Bounds from closed walks for the Hubbard model on the square lattice of plaquettes at n = 1

Spin-½ electrons move on an infinite two-dimensional lattice with sites A, B, C and D in each cell. Each cell's bonds, with the far end's cell offset in brackets, are of two types:
  α (in plaquettes): A–B, A–C, B–D, C–D, with t = 1
  β (between plaquettes): B–A(1,0), D–C(1,0), C–A(0,1), D–B(0,1), with t = 0.8
Each site has four bonds.

  H = −Σ_bonds t T_ij + Σ_sites U d_i,

with T_ij = Σ_σ (c†_iσ c_jσ + h.c.), n_i = n_i↑ + n_i↓ and d_i = n_i↑ n_i↓. Here U = 8. There is n = 1 electron per site, and e is the ground-state energy per site. What do closed walks prove about e and ⟨d⟩?

Bounds are rounded outwards (lower ones down, upper ones up). Gaps come from the printed bounds, as does the percentage after “at least”, which is rounded down.

The Langer–Mattis bound. The lattice is bipartite, with A and D on one side and B and C on the other, so averaging over particle–hole conjugation makes every ⟨n_iσ⟩ = ½. Then b_iσ = (2n_i,−σ − 1)c_iσ has {b, b†} = 1 and ⟨{c, b†}⟩ = 0, so c and b obey Pauli's principle as two orbitals would. Since d = (c†b + b†c)/4 + n_σ/2, H is quadratic in them apart from U/4 per site, and a level ε of the hopping matrix gives the block [[ε, 1], [1, 0]] for each spin. Filling the negative levels gives
  e ≥ 2 − avg √(ε² + 4),
where avg is the mean over that matrix's spectrum. The Fermi sea in a staggered magnetic field ±Δ has ⟨d_i⟩ = ¼ − m_i², m_i being its staggered shift of ⟨n_i↑⟩. With |U|m² ≥ 2Δm − Δ²/|U|,
  e ≤ 2 + Δ²/8 − avg √(ε² + Δ²).

At wave vector k the levels solve ε⁴ − (6.56 + 3.2 cos k₁ + 3.2 cos k₂)ε² + 2.56 + 1.28 cos 2k₁ − 2.56 cos(k₁ + k₂) − 2.56 cos(k₁ − k₂) + 1.28 cos 2k₂ = 0. Let w count the walks of j steps to each site, weighted by the product of their t. Then Σw², averaged over the start, is M_2j = avg ε^2j.
  From A (and likewise B, C and D), by j:
    1: 1 on B, C; 0.8 on B(−1,0), C(0,−1). Σw² = 3.28.
    2: 3.28 on A; 2 on D; 1.6 on D(−1,0), D(0,−1); 1.28 on D(−1,−1); 0.8 on A(−1,0), A(0,−1), A(0,1), A(1,0). Σw² = 24.0768.
    3: 7.2 on B, C; 6.048 on B(−1,0), C(0,−1); 2.4 on C(−1,0), B(0,−1), B(0,1), C(1,0); 1.92 on B(−1,−1), C(−1,−1), B(−1,1), C(1,−1); 0.8 on C(0,1), B(1,0); 0.64 on B(−2,0), C(0,−2). Σw² ≈ 216.72.
    4: 24.0768 on A; 18.24 on D; 15.744 on D(−1,0), D(0,−1); 13.5168 on D(−1,−1); 10.496 on 4 sites; 3.84 on 4 sites; 3.2 on D(0,1), D(1,0); 2.56 on 4 sites; 2.048 on D(−2,−1), D(−1,−2); 0.64 on 4 sites. Σw² ≈ 2147.2.
Carried on to j = 6, this gives M_2 = 3.28, M_4 = 24.0768, M_6 ≈ 216.72, M_8 ≈ 2147.2, M_10 ≈ 22510 and M_12 ≈ 244900. Numbers marked ≈ are rounded from exact fractions, which the later steps use.

In x = ε², the square root has negative even derivatives and positive odd ones. So Gauss's quadrature overestimates its mean, and Radau's, with an extra node at x = 0, underestimates it.
  One Gauss node, at M_2: e ≥ 2 − √(3.28 + 4) ≥ −0.6982.
  One Radau node, at M_4/M_2 = 7524/1025 with weight M_2²/M_4 = 1681/3762, and Δ = 3.6: 2 + 1.62 − (2081/3762) × 3.6 − (1681/3762)√(7524/1025 + 12.96) gives e ≤ −0.3846.
More nodes are zeros of the orthogonal polynomials P_(j+1) = εP_j − a_j P_(j−1), with a_j = 3.28, 4162/1025, 256160/85321, ≈3.5713, ≈3.1441, ≈3.2750. An equation with ≈ has rounded coefficients, and the nodes solve the exact one. Each sum is of weight × square root, and its bound is certified from unrounded values.
  Gauss, to M_6: 52025x² − 538084x + 512320 = 0 at 1.06095 and 9.28185; 0.73007 × 2.24966 + 0.26993 × 3.64443 ≈ 2.62615, so e ≥ −0.6262.
  Radau, to M_8, Δ = 3.6: x² − 13.914x + 36.063 ≈ 0 at 3.44451 and 10.46957; 0.40211 × 3.60000 + 0.42414 × 4.05025 + 0.17375 × 4.84041 ≈ 4.00649, so e ≤ −0.3864.
  Gauss, to M_10: x³ − 17.058x² + 68.581x − 30.962 ≈ 0 at 0.51558, 5.37958 and 11.16304; 0.57675 × 2.12499 + 0.30122 × 3.06261 + 0.12203 × 3.89397 ≈ 2.62329, so e ≥ −0.6233.
  Radau, to M_12, Δ = 3.6: x³ − 20.333x² + 114.15x − 149.07 ≈ 0 at 1.87350, 6.85830 and 11.60140; 0.31859 × 3.60000 + 0.36596 × 3.85143 + 0.22460 × 4.45177 + 0.09085 × 4.95595 ≈ 4.00651, so e ≤ −0.3865.
Walks of 16 steps give −0.6232 ≤ e ≤ −0.3865, and of 24 or 32 steps give −0.6231 ≤ e ≤ −0.3865, in <0.1 s. By Radau's rule the lower formula is at most −0.6230.

Anderson's bound instead spreads one cell of H − μN over equivalent terms of an operator h on the sites A00 B00 C00 D00 B01 C10, numbered from 1, and takes its lowest level over all particle numbers. Sites are named by position, so B10 is site B of cell (1,0). The best weights, at μ = 3.81, round to
  h = −0.46(T_12 + T_13)/2 − 3.54(T_24 + T_34)/2 − 3.2(T_45 + T_46)/2 + 0.26 d_1 + 4.41(d_2 + d_3)/2 + 25.3 d_4 + 2.03(d_5 + d_6)/2 − 1.95(n_2 + n_3)/2 − 12.53 n_4 − 0.76(n_5 + n_6)/2.
With 0, 1, 2, … electrons the lowest levels are about 0.00, −13.43, −16.20, −16.96, −17.49, −17.77, −17.844, −17.52, −16.98, −16.19, −15.17, −12.15, 1.52. The proved minimum gives e ≥ [−17.8445 + 3.81 × 4]/4 ≥ −0.6512.
Below, U varies, and the best bounds' gap is relative to |upper bound|.
U | Langer–Mattis | cluster | upper bound | gap
2 | −1.1145 | −1.3685 | −0.9902 | 13%
4 | −0.8927 | −1.0543 | −0.6750 | 32%
8 | −0.6231 | −0.6512 | −0.3865 | 61%
16 | −0.3727 | −0.3168 | −0.2018 | 57%
32 | −0.1995 | −0.1457 | −0.1020 | 43%
The cluster is better at U = 16 and 32. At large U the two formulas tend to −6.56/|U| and −3.28/|U|.

At U = 8, a matrix-product state of bond dimension 120 on independent strips improves the upper bound to −0.4037, so at least 7% of the gap between the two 32-step bounds lies on the upper side. Thus −0.6231 ≤ e ≤ −0.4037. The lower bound comes from walks of 32 steps, by a separate certificate that is not shown. Since e is concave in U with slope ⟨d⟩, the chord to U = 16 gives ⟨d⟩ ≥ (−0.3168 + 0.4037)/8 ≥ 0.010, and that to U = 2 gives ⟨d⟩ ≤ (−0.4037 + 1.1145)/6 ≤ 0.119. Uncertified, the lower formula's slope is 0.049, and the best trial state has 0.041.